An electron in a hexagonal nanocrystal with 19 facets

In nm, the crystal is cut out by x ≤ 3, z ≤ 2, 2x − z ≤ 7 and x + 2z ≤ 6, with their images under rotations by 60° about z. Bound the lowest eigenvalue λ of the continuum −∇² with hard walls, and the confinement energy 38.1λ/m meV for an effective mass of m = 0.13 electron masses.

Bounds are rounded outwards (lower ones down, upper ones up). Gaps, percentages and energies in meV come from the printed bounds.

facet | copies | corners | area | distance from (0, 0, −1/2) | copies×area/distance
x = 3 | 6 | (3, −√3, −1), (3, √3, −1), (3, √3, 3/2), (3, −√3, 3/2) | 5√3 | 3 | 10√3
z = 2 | 1 | (−2, −2√3/3, 2), (0, −4√3/3, 2), (2, −2√3/3, 2), (2, 2√3/3, 2), (0, 4√3/3, 2), (−2, 2√3/3, 2) | 8√3 | 5/2 | 16√3/5
2x − z = 7 | 6 | (0, 0, −7), (3, √3, −1), (3, −√3, −1) | 3√15 | 13√5/10 | 180√3/13
x + 2z = 6 | 6 | (2, −2√3/3, 2), (3, −√3, 3/2), (3, √3, 3/2), (2, 2√3/3, 2) | 5√15/6 | 7√5/5 | 25√3/7

The volume is 30√3 + 20√3/3 + 39√3 + 35√3/3 = 262√3/3, and a ball of that volume has a lower level (Faber–Krahn), so λ ≥ 0.9033. A trial state that is constant on scaled copies of the surface gives λ ≤ π²Σ(area/distance)/(3×volume) ≈ π²×53.031/(3×151.27), at most 1.154.

The section at height z has the area S = 49√3/2 + 7√3 z + √3 z²/2 for −7 ≤ z ≤ −1, 18√3 for −1 ≤ z ≤ 3/2 and 72√3 − 48√3 z + 8√3 z² for 3/2 ≤ z ≤ 2. By Faber–Krahn in the plane it costs at least V = (2.4048255…)²π/S, so the lowest level of −f″ + Vf is a lower bound. With each slab's least V, integrate −f″ + Vf = 0.912f downwards from f(2) = 0:

down to z | largest S | V ≥ | −f′/f
1.5 | 31.18 | 0.582 | 1.94
1 | 31.18 | 0.582 | 0.888
0.5 | 31.18 | 0.582 | 0.493
0 | 31.18 | 0.582 | 0.258
−0.5 | 31.18 | 0.582 | 0.078
−1 | 31.18 | 0.582 | −0.088
−1.5 | 31.18 | 0.582 | −0.270
−2 | 26.20 | 0.693 | −0.443
−2.5 | 21.65 | 0.839 | −0.617
−3 | 17.54 | 1.03 | −0.804
−3.5 | 13.86 | 1.31 | −1.00
−4 | 10.61 | 1.71 | −1.18
−4.5 | 7.794 | 2.33 | −1.16
−5 | 5.413 | 3.35 | −0.282
−5.5 | 3.464 | 5.24 | 1.49
−6 | 1.949 | 9.32 | 2.80
−6.5 | 0.8660 | 20.9 | 4.45
−7 | 0.2165 | 83.9 | 9.11

With no node, λ ≥ 0.912. Among states even under x → −x and y → −y, Liu's Crouzeix–Raviart bound (12209 faces) puts the first two levels above 0.915 and 1.64. Given the second, Lehmann–Goerisch turns each Ritz upper bound into a lower one, here with polynomials on 67 tetrahedra:

degree | functions | lower | upper | gap/upper | time
2 | 87 | 0.959 | 1.012 | 5.2% | 20 ms
3 | 295 | 0.9891 | 0.9912 | 0.21% | 40 ms
4 | 702 | 0.99016 | 0.99059 | 0.043% | 0.1 s
6 | 2381 | 0.990402 | 0.990467 | 0.0066% | 0.5 s

With 0.990402 ≤ λ ≤ 0.990467, the energy is 290.263 to 290.284 meV, of which Faber–Krahn proves 91% and the slices 92%. The lowest level that is odd under x → −x lies in [2.0082, 2.0114], by the same method, so it is 298.27 to 299.24 meV higher.